When does the finite-range well (1 − r)(1 + 4r) first bind in four dimensions, ℓ = 0? Pointwise and averaged bounds

Take H = −∇² − g v(r) (ħ = 1, mass ½) in the continuum in four dimensions, with v(r) = (1 − r)(1 + 4r) for r < 1 and v = 0 beyond. Bound states with ℓ = 0 appear at g = g₁, g₂, …. Write the radial function at zero energy as f, and bound g₁ by iterating from f₀ = 1. Compare the start 1 − r⁴/3, and the case of ℓ = 1.

Bounds are rounded outwards (lower ones down, upper ones up), and Temple's parameter ρ is rounded down. Errors and gaps come from the printed numbers.

Let h = Gf be the bounded solution of −h″ − 3h′/r = v f on r ≤ 1 with h′(1) = −2h(1), which joins on to the radial function 1/r² outside. G has a positive kernel and eigenvalues 1/gⱼ, so g₁ lies between the extremes of f/Gf for any positive f (Collatz–Wielandt). Put fₙ₊₁ = Gfₙ.

v f₀ = 1 + 3r − 4r²
f₁ = 1/4 − r²/8 − r³/5 + r⁴/6
f₀/f₁ has its minimum 1/(1/4) = 4 at r = 0, and has its maximum 1/(11/120) = 120/11 ≈ 10.909 at r = 1. Indeed f₀ − 4f₁ = r²(15 + 24r − 20r²)/30 ≥ 0.
v f₁ = 1/4 + 3r/4 − 9r²/8 − 23r³/40 + r⁴/15 + 13r⁵/10 − 2r⁶/3
f₂ = 4649/100800 − r²/32 − r³/20 + 3r⁴/64 + 23r⁵/1400 − r⁶/720 − 13r⁷/630 + r⁸/120
f₁/f₂ has its minimum (1/4)/(4649/100800) = 25200/4649 ≈ 5.4205 at r = 0, and has its maximum (11/120)/(73/5040) = 462/73 ≈ 6.3288 at r = 1.
v f₂ = 4649/100800 + 4649r/33600 − 10873r²/50400 − 23r³/160 + 7r⁴/320 + 3999r⁵/11200 − 1759r⁶/12600 − 2281r⁷/25200 − 121r⁸/2520 + 271r⁹/2520 − r¹⁰/30
f₃ = 2213093/279417600 − 4649r²/806400 − 4649r³/504000 + 10873r⁴/1209600 + 23r⁵/5600 − 7r⁶/15360 − 1333r⁷/235200 + 1759r⁸/1008000 + 2281r⁹/2494800 + 121r¹⁰/302400 − 271r¹¹/360360 + r¹²/5040
f₂/f₃ has its minimum (4649/100800)/(2213093/279417600) = 12887028/2213093 ≈ 5.8231 at r = 0, and has its maximum (73/5040)/(8336327/3459456000) = 50107200/8336327 ≈ 6.0107 at r = 1. Then f₄ is found in the same way, but not written out.

G is symmetric, so aᵢ₊ⱼ = ∫₀¹ r³ v fᵢ fⱼ dr depends only on i + j, and each aₖ/aₖ₊₁ is a Rayleigh quotient above g₁.
a₀ = 1/4 + 3/5 − 2/3 = 11/60 ≈ 0.1833333
a₁ = 1/16 + 3/20 − 3/16 − 23/280 + 1/120 + 13/90 − 1/15 = 73/2520 ≈ 0.02896825, a₀/a₁ = 462/73 ≈ 6.328767
a₂ ≈ 0.0048194439, a₁/a₂ = 50107200/8336327 ≈ 6.010705
a₃ ≈ 0.00080864750, a₂/a₃ ≈ 5.959882
a₄ ≈ 0.00013589886, a₃/a₄ ≈ 5.950363

Temple's inequality needs a number ρ ≤ g₂. Here Tr G = ∫₀¹ r v dr/2 = 1/4 = 0.25, so g₁ ≤ a₁/a₂ ≤ 6.011 gives g₂ ≥ 1/(1/4 − 1/6.011) ≥ 11.9. With ρ = 11.9, g₁ ≥ (ρaₖ₊₁ − aₖ)/(ρaₖ₊₂ − aₖ₊₁) if the numerator is positive, and k = 0 gives about 0.161389/0.0283831. The row for fₙ gives the extremes of fₙ₋₁/fₙ, and then Temple's lower and Rayleigh's upper bound from the unrounded moments up to a₂ₙ, each pair with its relative gap.

iterate | least ratio | greatest | gap/g₁ | Temple | Rayleigh | gap/g₁
f₁ | 4.00 | 10.91 | 116% | 5.68 | 6.011 | 5.6%
f₂ | 5.42 | 6.33 | 15% | 5.9408 | 5.9504 | 0.16%
f₃ | 5.82 | 6.011 | 3.2% | 5.94773 | 5.948111 | 0.0064%
f₄ | 5.920 | 5.960 | 0.67% | 5.948004 | 5.9480195 | 0.00026%

A validated node count gives 5.94801557 < g₁ < 5.94801558, and g₂ ≈ 29.29. Measured from the middle of that interval, the last step divided the least ratio's error by 4.6 and Rayleigh's by 24. Knowing g₂ ≥ 29.2 would raise Temple's bound at f₂ to 5.947926, and cut its error from 0.12% to 0.0015%.

Starting instead from f₀ = 1 − r⁴/3:
v f₀ = 1 + 3r − 4r² − r⁴/3 − r⁵ + 4r⁶/3
f₁ = 59/252 − r²/8 − r³/5 + r⁴/6 + r⁶/144 + r⁷/63 − r⁸/60
f₀/f₁ has its minimum 1/(59/252) = 252/59 ≈ 4.2712 at r = 0, and has its maximum (2/3)/(59/720) = 480/59 ≈ 8.1356 at r = 1. Indeed f₀ − (252/59)f₁ = r²(1890 + 3024r − 3700r² − 105r⁴ − 240r⁵ + 252r⁶)/3540 ≥ 0.
v f₁ = 59/252 + 59r/84 − 535r²/504 − 23r³/40 + r⁴/15 + 13r⁵/10 − 95r⁶/144 + 37r⁷/1008 + r⁸/315 − 143r⁹/1260 + r¹⁰/15
f₂ = 6155/145152 − 59r²/2016 − 59r³/1260 + 535r⁴/12096 + 23r⁵/1400 − r⁶/720 − 13r⁷/630 + 19r⁸/2304 − 37r⁹/99792 − r¹⁰/37800 + r¹¹/1260 − r¹²/2520
f₁/f₂ has its minimum (59/252)/(6155/145152) = 33984/6155 ≈ 5.5214 at r = 0, and has its maximum (59/720)/(8777/665280) = 54516/8777 ≈ 6.2112 at r = 1.
a₀ = 1/4 + 3/5 − 2/3 − 1/12 − 2/9 + 4/15 + 1/108 + 1/39 − 2/63 = 7253/49140 ≈ 0.1475987
a₁ = 408097/16964640 ≈ 0.02405574, a₀/a₁ = 32551464/5305261 ≈ 6.135695
a₂ ≈ 0.004021076, a₁/a₂ ≈ 5.982414
So a₁/a₂ gives g₁ ≤ 5.983, an error of 0.59% instead of 1.1%, and f₁/f₂ lies between 5.52 and 6.22, a gap of 12% instead of 15%.

For ℓ = 1, the radial function is r f, −h″ − 5h′/r = v f with h′(1) = −4h(1), and aᵢ₊ⱼ = ∫₀¹ r⁵ v fᵢ fⱼ dr. From f₀ = 1:
v f₀ = 1 + 3r − 4r²
f₁ = 1/8 − r²/12 − r³/7 + r⁴/8
f₀/f₁ has its minimum 1/(1/8) = 8 at r = 0, and has its maximum 1/(1/42) = 42 at r = 1. Indeed f₀ − 8f₁ = r²(14 + 24r − 21r²)/21 ≥ 0.
v f₁ = 1/8 + 3r/8 − 7r²/12 − 11r³/28 + 5r⁴/168 + 53r⁵/56 − r⁶/2
f₂ = 719/70560 − r²/96 − r³/56 + 7r⁴/384 + 11r⁵/1260 − r⁶/2016 − 53r⁷/4312 + r⁸/192
f₁/f₂ has its minimum (1/8)/(719/70560) = 8820/719 ≈ 12.267 at r = 0, and has its maximum (1/42)/(115/88704) = 2112/115 ≈ 18.365 at r = 1.
a₀ = 1/6 + 3/7 − 1/2 = 2/21 ≈ 0.09523810
a₁ = 1/48 + 3/56 − 7/96 − 11/252 + 1/336 + 53/616 − 1/24 = 115/22176 ≈ 0.005185786, a₀/a₁ = 2112/115 ≈ 18.36522
a₂ = 540821/1695133440 ≈ 0.0003190433, a₁/a₂ = 8790600/540821 ≈ 16.25418
a₃ ≈ 0.00002023770, a₂/a₃ ≈ 15.76480
a₄ ≈ 1.295220×10⁻⁶, a₃/a₄ ≈ 15.62491
Tr G² = 671/141120 ≈ 0.0047548 and g₁ ≤ a₁/a₂ ≤ 16.26 allow ρ = 32. Temple's quotient at f₂ is about 0.000328563/0.0000212093, so the moments give 15.491 ≤ g₁ ≤ 15.625, while f₁/f₂ lies between 12.2 and 18.4. These gaps are 0.86% and 40% of the node count's g₁ ≈ 15.56.